A Bose mixture of 6 + 2 particles with masses 1 and 2

In the 3D continuum (ħ = 1), 6 bosons A of mass 1 and 2 bosons B of mass 2 attract through −g/r, with g = 3 for AA, 2 for BB and 1 for AB. Bound the lowest energy E at zero total momentum.

Final and intermediate bounds are rounded outwards (lower ones down, upper ones up). Gaps come from the printed bounds.

1. Sharing the kinetic energy. Give like pairs k = (pᵢ − pⱼ)/2, and unlike ones, with i in A, k = xpᵢ − ypⱼ, where x + y = 1. Each k is conjugate to its pair's separation, so if the kinetic energy is Σ ak², H is a sum of hydrogen atoms, each at least −g²/(4a). Let S and S′ be each species' sum of p², and ±Q its total momentum. Then Σ k² is (6S − Q²)/4 over AA, (2S′ − Q²)/4 over BB, and 2x²S + 6y²S′ + 2xyQ² over AB. Matching the kinetic energy fixes the three a. The best x below comes from a scan.
x = 1/2: (9/32)(6S − Q²)/4 + (1/32)(2S′ − Q²)/4 + (5/32)(S/2 + 3S′/2 + Q²/2) = S/2 + S′/4,
so E ≥ −(15·3²/(9/32) + 2²/(1/32) + 12·1²/(5/32))/4 = −171.2.
x = 2/3: 0.2(6S − Q²)/4 + 0.2(2S′ − Q²)/4 + 0.225(8S/9 + 2S′/3 + 4Q²/9) = S/2 + S′/4,
so E ≥ −(15·3²/0.2 + 2²/0.2 + 12·1²/0.225)/4 = −2245/12 ≥ −187.1.
x = 0.55: (761/2888)(6S − Q²)/4 + (229/2888)(2S′ − Q²)/4 + (125/722)(0.605S + 1.215S′ + 0.495Q²) = S/2 + S′/4,
so E ≥ −(15·3²/(761/2888) + 2²/(229/2888) + 12·1²/(125/722))/4 ≥ −158.1.

2. Local energy. For ψ > 0, E is at least the least Hψ/ψ (Barta). Take a product of e^(−cr) over pairs, with c = μg and μ the reduced mass. Every 1/r cancels, each pair leaves −c²/(2μ), and each angle leaves −w cos θ, with w the product of the corner's two c over its mass. Maximize each triangle's three angles together. With unit vectors eᵢ along the opposite sides, taken round the triangle, Σ wᵢ cos θᵢ = w₁w₂w₃(Σ 1/wᵢ² − |Σ eᵢ/wᵢ|²)/2. Drop the square, unless one 1/w outweighs the other two: then the maximum is on a line, the two larger w less the smallest. Here c = 3/2 for AA, 2 for BB and 2/3 for AB, and the pairs leave −15·(9/4) − 2 − 12·(1/3) = −159/4.
20 triangles AAA: w = 9/4, 9/4, 9/4 give at most 3·(9/4)/2 = 3.375
30 triangles AAB: w = 1, 1, 2/9 give at most 1 + 1 − 2/9 ≤ 1.778
Six triangles ABB: w = 4/9, 2/3, 2/3 give at most ((2/3)·(2/3)/(4/9) + (2/3)·(4/9)/(2/3) + (2/3)·(4/9)/(2/3))/2 ≤ 0.9445
So E ≥ −159/4 − 20·3.375 − 30·1.778 − 6·0.9445 ≥ −166.3.

3. Product states. Any state bounds E from above, by −V²/(4T) after the best dilation, where V is its attraction and T its kinetic energy less the centre of mass's. N particles of mass m add N(1/m − 1/10)⟨p²⟩/2 to T. Clouds from e^(−ar) and e^(−br) have ⟨1/r₁₂⟩ = ab(a² + 3ab + b²)/(a + b)³, which is 5a/8 at a = b. For e^(−ar²/2) and e^(−br²/2) it's 2√(ab/(π(a + b))). T is 2.7 of an A's ⟨p²⟩ plus 0.4 of a B's.
With A in e^(−r) and B in e^(−r), T = 2.7 + 0.4 = 3.1 and V = 45·5·1/8 + 2·5·1/8 + 12·5·1/8 = 36.875. So E ≤ −36.875²/(4·3.1) ≤ −109.6.
With A in e^(−r²/2) and B in e^(−r²/2), T = 1.5·(2.7 + 0.4) = 4.65 and V = (2/√π)(45·√(1/2) + 2·√(1/2) + 12·√(1/2)) ≥ 47.075. So E ≤ −47.075²/(4·4.65) ≤ −119.1.

Result: −158.1 ≤ E ≤ −119.1. Relative to the trial state's total binding, 119.1, the gaps are 43.7% (shared kinetic energy at x = 1/2), 57.1% (shared kinetic energy at x = 2/3), 32.7% (shared kinetic energy at x = 0.55) and 39.6% (local energy). Alone, each species' energy is at least −N²(N − 1)mg²/16 (Hall–Post), or −405/4 − 2 in all, so mixing gains at least 15.8.

Second case. 6 bosons A of mass 1 and 2 bosons B of mass 2 attract through −g/r, with g = 1 for AA, 1 for BB and 4 for AB.

1. Sharing the kinetic energy.
x = 1/2: (9/32)(6S − Q²)/4 + (1/32)(2S′ − Q²)/4 + (5/32)(S/2 + 3S′/2 + Q²/2) = S/2 + S′/4,
so E ≥ −(15·1²/(9/32) + 1²/(1/32) + 12·4²/(5/32))/4 = −4928/15 ≥ −328.6.
x = 2/3: 0.2(6S − Q²)/4 + 0.2(2S′ − Q²)/4 + 0.225(8S/9 + 2S′/3 + 4Q²/9) = S/2 + S′/4,
so E ≥ −(15·1²/0.2 + 1²/0.2 + 12·4²/0.225)/4 = −700/3 ≥ −233.4.
x = 0.77: (4329/42632)(6S − Q²)/4 + (13381/42632)(2S′ − Q²)/4 + (3125/10658)(1.1858S + 0.3174S′ + 0.3542Q²) = S/2 + S′/4,
so E ≥ −(15·1²/(4329/42632) + 1²/(13381/42632) + 12·4²/(3125/10658))/4 ≥ −201.5.

2. Local energy. Here c = 1/2 for AA, 1 for BB and 8/3 for AB, and the pairs leave −15·(1/4) − 1/2 − 12·(16/3) = −273/4.
20 triangles AAA: w = 1/4, 1/4, 1/4 give at most 3·(1/4)/2 = 0.375
30 triangles AAB: w = 4/3, 4/3, 32/9 give at most ((32/9)·(4/3)/(4/3) + (32/9)·(4/3)/(4/3) + (4/3)·(4/3)/(32/9))/2 ≤ 3.806
Six triangles ABB: w = 64/9, 4/3, 4/3 give at most ((64/9)·(4/3)/(4/3) + (64/9)·(4/3)/(4/3) + (4/3)·(4/3)/(64/9))/2 ≤ 7.237
So E ≥ −273/4 − 20·0.375 − 30·3.806 − 6·7.237 ≥ −233.4.

3. Product states. T is 2.7 of an A's ⟨p²⟩ plus 0.4 of a B's.
With A in e^(−3r) and B in e^(−5r), T = 2.7·9 + 0.4·25 = 34.3 and V = 15·5·3/8 + 5·5/8 + 48·3·5·(3² + 3·3·5 + 5²)/8³ ≥ 142.34. So E ≤ −142.34²/(4·34.3) ≤ −147.6.
With A in e^(−3r²/2) and B in e^(−7r²/2), T = 1.5·(2.7·3 + 0.4·7) = 16.35 and V = (2/√π)(15·√(3/2) + √(7/2) + 48·√2.1) ≥ 101.32. So E ≤ −101.32²/(4·16.35) ≤ −156.9.

Result: −201.5 ≤ E ≤ −156.9. Relative to the trial state's total binding, 156.9, the gaps are 109% (shared kinetic energy at x = 1/2), 48.8% (shared kinetic energy at x = 2/3), 28.4% (shared kinetic energy at x = 0.77) and 48.8% (local energy). Alone, each species' energy is at least −N²(N − 1)mg²/16 (Hall–Post), or −45/4 − 1/2 in all, so mixing gains at least 145.1.

Third case. 6 bosons A of mass 1 and 2 bosons B of mass 2 attract through −g/r, with g = 1 for AA, 3 for BB and 1 for AB.

1. Sharing the kinetic energy.
x = 1/2: (9/32)(6S − Q²)/4 + (1/32)(2S′ − Q²)/4 + (5/32)(S/2 + 3S′/2 + Q²/2) = S/2 + S′/4,
so E ≥ −(15·1²/(9/32) + 3²/(1/32) + 12·1²/(5/32))/4 = −1568/15 ≥ −104.54.
x = 2/3: 0.2(6S − Q²)/4 + 0.2(2S′ − Q²)/4 + 0.225(8S/9 + 2S′/3 + 4Q²/9) = S/2 + S′/4,
so E ≥ −(15·1²/0.2 + 3²/0.2 + 12·1²/0.225)/4 = −130/3 ≥ −43.34.
x = 0.68: (639/3362)(6S − Q²)/4 + (721/3362)(2S′ − Q²)/4 + (3125/13448)(0.9248S + 0.6144S′ + 0.4352Q²) = S/2 + S′/4,
so E ≥ −(15·1²/(639/3362) + 3²/(721/3362) + 12·1²/(3125/13448))/4 ≥ −43.14.

2. Local energy. Here c = 1/2 for AA, 3 for BB and 2/3 for AB, and the pairs leave −15·(1/4) − 9/2 − 12·(1/3) = −49/4.
20 triangles AAA: w = 1/4, 1/4, 1/4 give at most 3·(1/4)/2 = 0.375
30 triangles AAB: w = 1/3, 1/3, 2/9 give at most ((1/3)·(1/3)/(2/9) + (1/3)·(2/9)/(1/3) + (1/3)·(2/9)/(1/3))/2 ≤ 0.4723
Six triangles ABB: w = 4/9, 1, 1 give at most 1 + 1 − 4/9 ≤ 1.556
So E ≥ −49/4 − 20·0.375 − 30·0.4723 − 6·1.556 ≥ −43.26.

3. Product states. T is 2.7 of an A's ⟨p²⟩ plus 0.4 of a B's.
With A in e^(−3r) and B in e^(−5r), T = 2.7·9 + 0.4·25 = 34.3 and V = 15·5·3/8 + 3·5·5/8 + 12·3·5·(3² + 3·3·5 + 5²)/8³ ≥ 65.273. So E ≤ −65.273²/(4·34.3) ≤ −31.05.
With A in e^(−3r²/2) and B in e^(−7r²/2), T = 1.5·(2.7·3 + 0.4·7) = 16.35 and V = (2/√π)(15·√(3/2) + 3·√(7/2) + 12·√2.1) ≥ 46.684. So E ≤ −46.684²/(4·16.35) ≤ −33.32.

Result: −43.14 ≤ E ≤ −33.32. Relative to the trial state's total binding, 33.32, the gaps are 214% (shared kinetic energy at x = 1/2), 30.1% (shared kinetic energy at x = 2/3), 29.5% (shared kinetic energy at x = 0.68) and 29.8% (local energy). Alone, each species' energy is at least −N²(N − 1)mg²/16 (Hall–Post), or −45/4 − 9/2 in all, so mixing gains at least 17.57.